Ising model on the close-packed bilayer, with J₁, J₁′, J₂, J₃′, J₄ and h

The infinite close-packed bilayer consists of the integer points (x, y, z) with z = 0 or 1 and x − y ≡ z mod 3, with metric R² = x² + xy + y² + 2z². Each site has a spin σ = ±1, and H = Σ J σᵢσⱼ − Σ h σᵢ, counting each pair once, with couplings labelled by symmetry class.

class | R² | example | pairs per site
1 | 3 | (0,0,0) to (1,1,0), Δz = 0 | 3
1′ | 3 | (0,0,0) to (1,0,1), Δz = ±1 | 3/2
2 | 6 | (0,0,0) to (0,2,1) | 3/2
3′ | 9 | (0,0,0) to (2,1,1), Δz = ±1 | 3
4 | 12 | (0,0,0) to (2,2,0) | 3

Bound the ground-state energy per site, E₀, for (J₁, J₁′, J₂, J₃′, J₄, h) = (3, 2, 1, 1, 1, 29), (20, 18, 6, −4, 5, 160) and (12, 12, 2, 1, 3, 17).

With spatial averages M = ⟨σ⟩ and C = ⟨σᵢσⱼ⟩, the energy per site is E = 3J₁C₁ + (3/2)J₁′C₁′ + (3/2)J₂C₂ + 3J₃′C₃′ + 3J₄C₄ − hM. An inequality that holds in every state of a small cluster can be averaged over all the cluster's symmetry images. That makes it a linear constraint on these moments in any configuration, periodic or not. Below, a, b, c, … are the values on a cluster's sites, in order, and brackets give the classes of their pairs. Each step adds a constraint that the last optimum violates, and minimizes E again. The steps were picked from a wider search, with the final certificate known.

For (3, 2, 1, 1, 1, 29), E = −29M + 9C₁ + 3C₁′ + (3/2)C₂ + 3C₃′ + 3C₄. Term by term, E ≥ −97/2 at the moments (M, C₁, C₁′, C₂, C₃′, C₄) = (1, −1, −1, −1, −1, −1).
On the pair a (0,0,0), b (1,1,0) [in class 1], L₁ = ⟨(1−a)(1−b)⟩ = 1 − 2M + C₁ ≥ 0. It was −2 at the last optimum; now linear programming gives E ≥ −61/2 at (1, 1, −1, −1, −1, −1).
On (0,0,0), (2,2,0) [in class 4], L₂ = ⟨(1−a)(1−b)⟩ = 1 − 2M + C₄ ≥ 0. It was −2; now E ≥ −49/2 at (1, 1, −1, −1, −1, 1).
On (0,0,0), (2,1,1) [in class 3′], L₃ = ⟨(1−a)(1−b)⟩ = 1 − 2M + C₃′ ≥ 0. It was −2; now E ≥ −39/2 at (0, −1, −1, −1, −1, −1).
On the right triangle a (0,0,0), b (2,2,0), c (0,2,1) [ac, bc in class 2; ab in 4], ⟨(a+b+c)²⟩ = 3 + 4C₂ + 2C₄ ≥ 1, as the sum is odd, so L₄ = 1 + 2C₂ + C₄ ≥ 0. It was −2; now E ≥ −37/2 at (1, 1, −1, −1, 1, 1).
On (0,0,0), (0,2,1) [in class 2], L₅ = ⟨(1−a)(1−b)⟩ = 1 − 2M + C₂ ≥ 0. It was −2; now E ≥ −109/6 at (1/3, −1/3, −1, −1/3, −1/3, −1/3).
On (0,0,0), (1,1,0), (1,0,1) [ab in 1; ac, bc in 1′], (a+b+c)² ≥ 1 gives L₆ = 1 + C₁ + 2C₁′ ≥ 0. It was −4/3; now E ≥ −97/6 at (1/3, −1/3, −1/3, −1/3, −1/3, −1/3).
On the regular tetrahedron a (2,−1,0), b (0,0,0), c (1,1,0), d (1,0,1) [ab, ac, bc in 1; ad, bd, cd in 1′], ⟨(a+b+c+d−1)²⟩ = 5 − 8M + 6C₁ + 6C₁′ ≥ 1, so L₇ = 2 − 4M + 3C₁ + 3C₁′ ≥ 0. It was −4/3; now E ≥ −89/6 at (1/3, −1/3, 1/9, −1/3, −1/3, −1/3).
On the tetrahedron a (1,−2,0), b (3,0,0), c (−1,2,0), d (1,0,1) [ad, bd, cd in 2; ab, ac, bc in 4], ⟨(a+b+c+d−1)²⟩ = 5 − 8M + 6C₂ + 6C₄ ≥ 1, so L₈ = 2 − 4M + 3C₂ + 3C₄ ≥ 0. It was −4/3; now E ≥ −29/2 at (1/2, 0, 0, 0, 0, 0).
On a (0,0,0), b (1,1,0), c (−1,2,0), d (0,−1,1), e (1,0,1), f (2,1,1) [ab, ac, bc, de, ef in 1; ad, ae, be, bf in 1′; ce in 2; af, bd, cd, cf in 3′; df in 4], ⟨(a+b+c+d+e+f−3)²⟩ = 15 − 36M + 10C₁ + 8C₁′ + 2C₂ + 8C₃′ + 2C₄ ≥ 1, so L₉ = 7 − 18M + 5C₁ + 4C₁′ + C₂ + 4C₃′ + C₄ ≥ 0. It was −2; now E ≥ −13 at (1/2, 0, 0, 0, 1/2, 0).
The certificate is E + 13 = (21/4)L₁ + (15/8)L₂ + (3/8)L₅ + (1/8)L₈ + (3/4)L₉, in which no term is negative. From above, a search of periodic cells suggests σ = −1 only where x + y + 4z ≡ 0, 3 mod 8 (16-site cell). Per cell 24 of 48, 8 of 24, 12 of 24, 20 of 48 and 24 of 48 pairs are antiparallel, and the moments are (1/2, 0, 1/3, 0, 1/6, 0), so E₀ = −13.
Relative to the ordering energy (a uniformly random configuration’s energy minus this one’s), 13, the gap went 273%, 135%, 88%, 50%, 42%, 40%, 24%, 14%, 12%, 0, and dropping one constraint reopens it to 43% (L₁), 19% (L₂), 3.8% (L₅), 1.3% (L₈) or 12% (L₉). The simpler choice of σ = −1 only where y ≡ 0 mod 3 (6-site cell) has moments (1/3, −1/3, 1/9, 1/9, 1/9, −1/3), so the certificate's nonzero term is L₅ = 4/9, and it lies (3/8)·(4/9) = 1/6 above the lower bound.

For (20, 18, 6, −4, 5, 160), E = −160M + 60C₁ + 27C₁′ + 9C₂ − 12C₃′ + 15C₄. With L₁ to L₉, E ≥ −95 at (4/5, 3/5, −1/5, 3/5, 1, 3/5).
On (0,0,0), (1,0,1) [in class 1′], L₁₀ = ⟨(1−a)(1−b)⟩ = 1 − 2M + C₁′ ≥ 0. It was −4/5; now E ≥ −92 at (1/2, 0, 0, 0, 1, 0).
On (−2,1,0), (0,3,0), (1,0,1) [ac, bc in 3′; ab in 4], (a+b−c)² ≥ 1 gives L₁₁ = 1 − 2C₃′ + C₄ ≥ 0. It was −1; now E ≥ −86 at (1/2, 0, 0, 0, 1/2, 0).
On the regular octahedron a (0,0,0), b (1,1,0), c (−1,2,0), d (1,0,1), e (−1,1,1), f (0,2,1) [ab, ac, bc, de, df, ef in 1; ad, ae, bd, bf, ce, cf in 1′; af, be, cd in 2], ⟨(a+b+c+d+e+f−3)²⟩ = 15 − 36M + 12C₁ + 12C₁′ + 6C₂ ≥ 1, so L₁₂ = 7 − 18M + 6C₁ + 6C₁′ + 3C₂ ≥ 0. It was −2; now E ≥ −80 at (1/2, 0, 0, 2/3, 1/2, 0).
On a (2,−1,0), b (0,0,0), c (−2,1,0), d (0,2,1) [ab, bc in 1; bd in 2; ad, cd in 3′; ac in 4], ⟨(a+b+c−d−1)²⟩ = 5 − 4M + 4C₁ − 2C₂ − 4C₃′ + 2C₄ ≥ 1, so L₁₃ = 2 − 2M + 2C₁ − C₂ − 2C₃′ + C₄ ≥ 0. It was −2/3; now E ≥ −233/3 at (2/3, 1/3, 1/3, 1/3, 2/3, 1/3).
On a (1,−2,0), b (2,−1,0), c (0,0,0), d (3,0,0), e (1,1,0), f (−1,2,0), g (1,0,1), k (−1,1,1), l (0,2,1), add these lines, whose means follow the arrows:
  −b − 3(k + l) − 4(a + c + d + e + g) − 7f → −34M
  3kl + ab + ac + bc + bd + be + ce + cf + de + ef → 12C₁
  3(fk + fl) + bg + cg + eg → 9C₁′
  ag + dg + fg → 3C₂
  −3(bk + bl) → −6C₃′
  ad + af + df → 3C₄
  ae + cd − 2bf → 0, in a further class 3, with R² = 9
Over 2⁹ states the least sum is −17, so L₁₄ = 17 − 34M + 12C₁ + 9C₁′ + 3C₂ − 6C₃′ + 3C₄ ≥ 0. It was −2/3; now E ≥ −77 at (3/5, 1/5, 1/5, 7/15, 7/15, 1/5).
The certificate is E + 77 = 24L₁ + 9L₂ + 3L₁₂ + 3L₁₃ + L₁₄. Take σ = −1 only where x + y − 2z ≡ 0 mod 5 (10-site cell). Per cell 12 of 30, 6 of 15, 4 of 15, 8 of 30 and 12 of 30 pairs are antiparallel, which matches the optimum, so E₀ = −77.
Relative to the ordering energy, 77, the gap went 23%, 19%, 12%, 3.9%, 0.87%, 0, and dropping one constraint reopens it to 11% (L₁), 4.5% (L₂), 2.4% (L₁₂), 1.7% (L₁₃) or 0.87% (L₁₄). For general couplings the multipliers are (3J₃′ + 3h − 3J₁ − 9J₁′ − 6J₂ − 18J₄)/5 on L₁, (3J₃′ + 6J₄)/2 on L₂, (6J₁′ + 3J₃′ + 3h − 18J₁ − 21J₂ − 18J₄)/10 on L₁₀, (12J₁ + 6J₁′ − J₂ + 13J₃′ + 12J₄ − 2h)/10 on L₁₂, (18J₁ + 9J₁′ − 9J₂ + 12J₃′ + 18J₄ − 3h)/10 on L₁₃ and (3J₂ + h − 6J₁ − 3J₁′ − 9J₃′ − 6J₄)/10 on L₁₄. Varying h alone, the proof holds for 160 ≤ h ≤ 170. Above 170 the structure is beaten by σ = −1 only where 3x + y − z ≡ 0 mod 6 (12-site cell), with moments (2/3, 1/3, 1/3, 1/3, 5/9, 1/3).

For (12, 12, 2, 1, 3, 17), E = −17M + 36C₁ + 18C₁′ + 3C₂ + 3C₃′ + 9C₄. With L₁ to L₁₄, E ≥ −175/4 at (−1/4, −1, 0, 0, −1, −1).
On (0,0,0), (1,1,0), (−1,2,0) [all pairs in class 1], (a+b+c)² ≥ 1 gives L₁₅ = 1 + 3C₁ ≥ 0. It was −2; now E ≥ −57/2 at (0, −1/3, −1/3, 1/3, −5/6, −1).
On a (0,0,0), b (1,1,0), c (0,−1,1), d (1,0,1), e (2,1,1) [ab, cd, de in 1; ac, ad, bd, be in 1′; ae, bc in 3′; ce in 4], ⟨(a+b+c+d+e)²⟩ = 5 + 6C₁ + 8C₁′ + 4C₃′ + 2C₄ ≥ 1, so L₁₆ = 2 + 3C₁ + 4C₁′ + 2C₃′ + C₄ ≥ 0. It was −3; now E ≥ −22 at (1/6, −1/3, −1/9, 2/9, 1/18, −2/3).
On the sites of L₈, ⟨(a+b+c−d−1)²⟩ = 5 − 4M − 6C₂ + 6C₄ ≥ 1, so L₁₇ = 2 − 2M − 3C₂ + 3C₄ ≥ 0. It was −1; now E ≥ −240/11 at (1/11, −1/3, −7/33, 1/33, 7/33, −19/33).
On the sites of L₁₂, ⟨(a+b+c+d+e+f−1)²⟩ = 7 − 12M + 12C₁ + 12C₁′ + 6C₂ ≥ 1, so L₁₈ = 1 − 2M + 2C₁ + 2C₁′ + C₂ ≥ 0. It was −8/33; now E ≥ −41/2 at (0, −1/3, −1/6, 0, 1/6, −2/3).
On a (2,−1,0), b (0,0,0), c (−2,1,0), d (1,1,0), e (−1,2,0), f (0,3,0), g (2,−2,1), k (0,−1,1), l (−2,0,1), m (1,0,1), o (−1,1,1), p (0,2,1), add:
  −(a + b + c + d + e + f + g + k + l + m + o + p) → −12M
  ab + ad + bc + bd + be + ce + de + df + ef + gk + gm + kl + km + ko + lo + mo + mp + op → 18C₁
  ag + am + bk + bm + bo + cl + co + dm + dp + eo + ep + fp → 12C₁′
  ak + ck → 2C₂
  dg + el → 2C₃′
  2gl + ac + af + cf + gp + lp → 7C₄
Over 2¹² states the least sum is −11, so L₁₉ = 11 − 12M + 18C₁ + 12C₁′ + 2C₂ + 2C₃′ + 7C₄ ≥ 0. It was −4/3; now E ≥ −19 at (0, −1/3, −1/3, 1/3, 1/3, −1/3).
The certificate is E + 19 = (31/8)L₁₅ + (3/8)L₁₆ + (1/4)L₁₇ + (3/2)L₁₈ + (9/8)L₁₉. Take σ = −1 only where y + 2z ≡ 0, 1 mod 4 (8-site cell). Per cell 16 of 24, 8 of 12, 4 of 12, 8 of 24 and 16 of 24 pairs are antiparallel, which matches the optimum, so E₀ = −19.
Relative to the ordering energy, 19, the gap went 130%, 50%, 16%, 15%, 7.9%, 0, and dropping one constraint reopens it to 38% (L₁₅), 3.0% (L₁₆), 2.1% (L₁₈) or 7.9% (L₁₉). Dropping just L₁₇ costs nothing. The simpler choice of σ = −1 only where y ≡ 0 mod 3 (6-site cell) has moments (1/3, −1/3, 1/9, 1/9, 1/9, −1/3), so the certificate's nonzero terms are L₁₆ = 4/3 and L₁₉ = 4/9, and it lies (3/8)·(4/3) + (9/8)·(4/9) = 1 above the lower bound.

The searches whose results were kept took 2 s.